Lower bounds from spin-reflection positivity for a 12-site piece of the square lattice in the attractive Hubbard model

The sites, with one orbital each, lie on a square grid:

 1   2   3   4
 5   6   7   8
 9  10  11  12

The 17 nearest-neighbour bonds are 1–2–3–4, 5–6–7–8, 9–10–11–12, 1–5, 2–6, 3–7, 4–8, 5–9, 6–10, 7–11 and 8–12. The Hamiltonian is H = −Σ tᵢⱼhᵢⱼ + U Σ nᵢ↑nᵢ↓, where hᵢⱼ = Σσ (c†ᵢσ cⱼσ + h.c.) hops along a bond. The hopping tᵢⱼ is 0.5 on the diagonals 1–6, 2–5, 2–7, 3–6, 3–8, 4–7, 5–10, 6–9, 6–11, 7–10, 7–12 and 8–11, and 1 on the other bonds, with U = −4.

E(N) is the lowest energy of this finite lattice model with N electrons. We certify E(12) and its even neighbours.

Bounds are rounded outwards (lower ones down, upper ones up), unless marked ≈. Differences and percentages come from the printed numbers, and errors marked < are rounded up.

Every multiplet of 12 electrons has a state with six of each spin. Its amplitudes form a 924×924 matrix W, indexed by the up and down occupations a and b. H acts as L(W) = TW + WT + D∘W, where T is the one-body operator for six spinless fermions, ∘ multiplies entries and D(a, b) = −4a·b. So D is minus a Gram matrix.

Replacing a Hermitian W by |W| can't raise that term and changes no other, so some lowest state has W₀ ⪰ 0 (Lieb). If W ≻ 0 and L(W) ⪰ eW, then E(12) tr(W₀W) = tr(W₀L(W)) ≥ e tr(W₀W). This matrix form of Barta's bound needs only 924×924 factorizations for 853,776 amplitudes. The one-electron levels are −4.176, −2.469, −1.618, −0.618, −0.359, 0.618, 0.940, 1.233, 1.348, 1.595, 1.618 and 1.888. W = 1 has L(W) = 2T − 24, so the lowest six give e ≈ 2×(−8.622) − 24 = −41.244. The best determinant found gives −31.22772 and a converged Lanczos vector −32.99189. Errors below are measured from the latter, as shares of the correlation energy between the two, 1.76417.

The matrix exp(−βT) is a number-projected BCS state, and multiplying its entries by exp(−gD), a Gutzwiller factor, keeps it positive. With tr W² = 1 and δ = 10⁻⁷ added to the diagonal, the largest e and the Rayleigh quotient bracket E(12) (a dash is below −100):

β | g = 0 | g = 0.05 | g = 0.1 | g = 0.2 | g = 0.3
0.3 | [−35.1, −31.4] | [−35.8, −30.9] | [−36.4, −30.2] | [−37.6, −28.7] | [−38.6, −27.3]
0.5 | [−69, −32.15] | [−34.3, −32.18] | [−34.8, −31.8] | [−36.2, −30.4] | [−37.4, −28.8]
0.7 | [–, −31.99] | [−46, −32.47] | [−33.91, −32.47] | [−35.2, −31.4] | [−36.6, −29.7]
1.5 | [–, −30.8] | [−76, −31.9] | [−44, −32.57] | [−36.0, −32.46] | [−35.8, −31.1]
3 | [–, −30.1] | [−90, −31.3] | [−62, −32.18] | [−60, −32.46] | [−60, −31.4]
10 | [–, −29.9] | [–, −31.1] | [–, −31.9] | [–, −32.33] | [–, −31.4]

The best lower bound here, at β = 0.7 and g = 0.1, errs by 52%, and the best upper bound, at β = 1.5 and g = 0.1, by 24%. The latter state's own lower bound is worse than that of W = 1. Lanczos vectors grown from W = 1 needn't be positive, so δ is tuned for their lower bounds.

steps | least eigenvalue of W | δ | E(12) ≥ | error | E(12) ≤ | error
4 | −0.02 | 0.03 | −35.71 | 154% | −31.762 | 70%
8 | −0.005 | 0.03 | −34.60 | 91% | −32.763 | 13%
12 | −0.002 | 0.03 | −36.29 | 187% | −32.937 | 3.1%
16 | −6×10⁻⁴ | 0.003 | −34.15 | 66% | −32.9845 | 0.42%
24 | 4×10⁻⁵ | 3×10⁻⁴ | −33.21 | 12% | −32.99185 | 0.0023%
32 | 3×10⁻⁵ | 10⁻⁵ | −32.9980 | 0.35% | −32.99189 | <0.0006%

After 94 Lanczos steps, W's eigenvalues begin 0.684, 0.249, 0.246, 0.222 and 0.216. With δ = 10⁻⁹ it proves −32.99190 ≤ E(12) ≤ −32.99189, in 11 s. Other sectors go the same way.

N | size of W | free electrons | E(N) ≥ | E(N) ≤ | E(N) − E(N − 2)
6 | 220 | −16.526 | −21.1330 | −21.1329 | –
8 | 495 | −17.762 | −25.6416 | −25.6415 | [−4.5087, −4.5085]
10 | 792 | −18.480 | −29.6509 | −29.6508 | [−4.0094, −4.0092]
12 | 924 | −17.244 | −32.9919 | −32.9918 | [−3.3411, −3.3409]
14 | 792 | −15.364 | −35.8679 | −35.8677 | [−2.8761, −2.8758]
16 | 495 | −12.898 | −38.5650 | −38.5649 | [−2.6973, −2.6970]

So at N = 12 the next pair costs 0.4648 to 0.4653 more than the last, against 0.644 for free electrons.